Frustrating spins 7/2 on a fan of 3 triangles

All 5 sites have spin s = 7/2. H = Σ J Sᵢ·Sⱼ over 7 bonds:
J = 2 on 1–5, 4–5
J = 1 on 1–2, 3–4
J = x on 2–3, 2–5, 3–5
As x rises from 0, bound the first point x* at which the ground state's total spin changes.

Bounds are rounded outwards (lower ones down, upper ones up), and the intercepts and slopes of the states' lines are rounded up. Percentages come from the printed bounds.

Write H = A + xB. For x ≤ 0, Lieb–Mattis applies to the sublattices {1,4} and {2,3,5}, of spins 2×7/2 = 7 and 3×7/2 = 21/2, so S = 7/2. Let E be the lowest energy with S = 7/2, and F that of the other 17 sectors. Certified diagonalization (0.1 s) gives, at x = 0:
S | multiplets | energy ≥ | slope ⟨B⟩ ≤
1/2 | 80 | −75.061 | 6.014
3/2 | 154 | −77.579 | 14.529
5/2 | 216 | −80.053 | 24.241
7/2 | 260 | −82.474 | 35.156
9/2 | 280 | −79.118 | 34.233
11/2 | 280 | −74.998 | 33.038
13/2 | 264 | −70.090 | 31.547
The 11 sectors left out have energy ≥ −64.358.

Split B into solvable pieces, with S(…) summing spins:
  0.5 S(2,3,5)² ≥ 0.5×(1/2)×(3/2) = 0.375
Subtract the squares' s(s+1) terms, 1.5×15.75 = 23.625. So B ≥ 0.375 − 23.625 = −23.25. By Weyl, F ≥ −80.053 − 23.25x while E's state at x = 0 gives E ≤ −82.473 + 35.156x, so x* ≥ 2.42/58.406 ≥ 0.0414.

E and F are concave, so they lie above their chords and below their states' lines ⟨A⟩ + x⟨B⟩. The spin holds while one of E's lines is under F's chords, and has changed once one of F's lines is under E's chords. A coarse scan first finds the spin changed at x = 0.5, so start there.
x = 0.5: E ≥ −69.22 with line −62.224 − 13.989x, and F ≥ −73.07 (S = 1/2) with line −71.558 − 3.021x.
  −82.473 + 35.156x minus F's chord is −2.42 at 0 and 8.175 at 0.5, so x* ≥ 0.5×2.42/10.595 ≥ 0.11.
  −71.558 − 3.021x minus E's chord is 10.916 at 0 and −3.8485 at 0.5, so x* ≤ 0.5×10.916/14.7645 ≤ 0.37.
x = 0.2: E ≥ −75.508 with line −82.392 + 34.422x, and F ≥ −75.28 (S = 5/2) with line −79.962 + 23.416x.
  [0, 0.2] is safe: at worst, at 0.2, −75.507 < −75.280.
  −82.392 + 34.422x minus F's chord is −0.2276 at 0.2 and 7.889 at 0.5, so x* ≥ 0.2 + 0.3×0.2276/8.1166 ≥ 0.20.
  −71.558 − 3.021x minus E's chord is 3.3458 at 0.2 and −3.8485 at 0.5, so x* ≤ 0.2 + 0.3×3.3458/7.1943 ≤ 0.34.
x = 0.3: E ≥ −72.095 with line −82.233 + 33.797x, and F ≥ −73.403 (S = 1/2) with line −74.885 + 4.945x.
  −82.392 + 34.422x minus F's chord is −0.2276 at 0.2 and 1.3376 at 0.3, so x* ≥ 0.2 + 0.1×0.2276/1.5652 ≥ 0.2145.
  −79.962 + 23.416x minus E's chord is 0.2292 at 0.2 and −0.8422 at 0.3, so x* ≤ 0.2 + 0.1×0.2292/1.0714 ≤ 0.2214.
x = 0.22: E ≥ −74.8205 with line −82.3703 + 34.3177x, and F ≥ −74.8124 (S = 5/2) with line −79.9386 + 23.3013x.
  [0.2, 0.22] is safe: at worst, at 0.22, −74.820 < −74.813.
  −82.3703 + 34.3177x minus F's chord is −0.008006 at 0.22 and 1.32801 at 0.3, so x* ≥ 0.22 + 0.08×0.008006/1.336016 ≥ 0.2204.
  −79.9386 + 23.3013x minus E's chord is 0.008186 at 0.22 and −0.85321 at 0.3, so x* ≤ 0.22 + 0.08×0.008186/0.861396 ≤ 0.2208.

So 0.2204 ≤ x* ≤ 0.2208. The width is 0.18% of the lower end, and Weyl's bound reached 19% of that end. To first order in x, S = 5/2 would cross at (−80.053 + 82.474)/(35.156 − 24.241) ≈ 0.222. Classical spins start to cant near 0.222. Further diagonalization finds a ground state with S = 5/2 at x = 0.222; S = 1/2 at x = 0.5; S = 5/2 at x = 1; S = 7/2 at x = 1.5; S = 9/2 at x = 2 and 3; S = 11/2 at x = 5 and 10.